A moment bootstrap for the spinless t–V model on the triangular lattice at n = 2/5

Spinless fermions move on an infinite two-dimensional lattice. The bond vectors, in the lattice basis, are (1,0), (0,1), (1,1). Each site has six bonds.

  H = Σ_bonds [−t T_ij + V n_i n_j],

with T_ij = c†_i c_j + h.c. and n_i = c†_i c_i. Here t = 1 and V = −1. There are n = 2/5 fermions per site, and e is the ground-state energy per site. Which families of operators raise the lower bound on e most?

Bounds on e are rounded outwards (lower ones down, upper ones up), and a tiny safety margin can shift even round values. Gaps and percentages come from the rounded bounds.

For any operators O_a, the matrix ⟨O_a† O_b⟩ is positive semidefinite. The expectation values (moments) of a ground state averaged over the symmetries of H obey this. So the least energy of all symmetric moments that do, and that have the given density, is a lower bound, which a sum of squares certifies. Sites are named by position, so 10 is the site at (1,0). The equation of motion
  [c(11), H] = −[c(00) + c(01) + c(10) + c(12) + c(21) + c(22)] − [n(00) + n(01) + n(10) + n(12) + n(21) + n(22)] c(11)
suggests which O to try.

Positive density matrices on single bonds, kept throughout, give e ≥ −2.4001. At that optimum the amplitudes g = ⟨c†_i c_j⟩ around a site have Σg² = 6 × 0.400² ≈ 0.960, above Pauli's limit ⟨n⟩(1 − ⟨n⟩) = 0.400 × 0.600 ≈ 0.240. Operators are taken from windows: those of radius 0 to 3, counted in bonds, around the sites 00 01 hold 2, 10, 24 and 44 sites. Taking as O every c_i and c†_i in the largest window gives −1.7311. With windows of radius 0, 1, 2 and 3 this bound is −2.4001, −1.7680, −1.7414 and −1.7311.

Upper bounds come from trial states. Uncorrelated sites, filled at random, have energy −0.48. A Hartree–Fock state with about equal densities on all sites gives e ≤ −1.4235. Separate strips holding 13/15 of the bonds, in matrix-product states of bond dimension 50, give e ≤ −1.3462. A gap is the distance from a lower bound to −1.4235, relative to the energy −0.48 + 1.4235 = 0.9435 gained over the uncorrelated sites.

Each round now tries every remaining family and keeps the best. One-site operators fill the window of radius 3, and the others that of radius 2, which has 55 bonds. Here a pair i, j is a bond; a triple i, j, k is any three connected sites; l is two bonds from i; ñ_i = n_i − ½. Adjoints are included. The 7-site ρ is the density matrix of the sites 00 01 10 11 12 21 22. A ground state also has ⟨[H, O]⟩ = 0, which is tried for number-conserving O of low degree whose equation needs no new moments. Trials above a size limit were skipped. Each entry is the rise of the rounded lower bound, in percent of the distance 0.3076 from −1.7311 to the upper bound, and 0 stands for anything under 0.05.
family | new moments at first | round 1 | round 2 | round 3
{n_i, c†_i c_j} | 127 | 57.2 | 1.6 | 1.3
c_i c_j | 41 | 0 | 0 | 0
ñ_i c_j | 192 | 66.3 | kept | kept
c_i c_j c_k | 356 | 0 | 0 | 0
c†_i c_l | 185 | 0 | 0 | 0
ñ_i c_l | 433 | 0 | not tried | not tried
7-site ρ | 190 | 52.0 | 4.7 | kept
⟨[H, O]⟩ = 0 | 0 | no equations | no equations | no equations
Most of what {n_i, c†_i c_j} offered in round 1 is also supplied by ñ_i c_j. Most of what 7-site ρ offered in round 1 is also supplied by ñ_i c_j.

In the ladder each row adds to those above it. The last columns are some uncertified means at one optimum. Sums and limits use their unrounded values.
added | moments | largest matrix | seconds for this solve alone | lower bound | gap | T_ij | n_i n_j | Σg² | Pauli's limit
bonds only | 3 | 2 | <0.1 | −2.4001 | 104% | 0.800 | 0.000 | 0.960 | 0.240
c_i | 21 | 44 | <0.1 | −1.7311 | 33% | 0.354 | 0.223 | 0.188 | 0.240
ñ_i c_j | 213 | 154 | 1 | −1.5272 | 11% | 0.317 | 0.192 | 0.151 | 0.240
7-site ρ | 379 | 154 | 2 | −1.5126 | 9.4% | 0.321 | 0.184 | 0.154 | 0.240
{n_i, c†_i c_j} | 491 | 155 | 3 | −1.5085 | 9.0% | 0.323 | 0.180 | 0.157 | 0.240
all the others at once | 1873 | 313 | 39 | −1.4916 | 7.2% | 0.329 | 0.168 | 0.162 | 0.240

From the bound −1.5085 after round 3, leaving out c_i costs 0.0414; ñ_i c_j costs 0.0345; 7-site ρ costs 0.0138; {n_i, c†_i c_j} costs 0.0041.

The gap 0.0681 of the best bound splits among the terms of H by the difference of their uncertified means:
term | coefficient per site | mean in the bound | in the best trial state | part of the gap
T_ij | −3 | 0.3289 | 0.3441 | −0.046
n_i n_j | −3 | 0.1683 | 0.1304 | 0.114

Result: −1.4916 ≤ e ≤ −1.4235, a gap of 7.2%.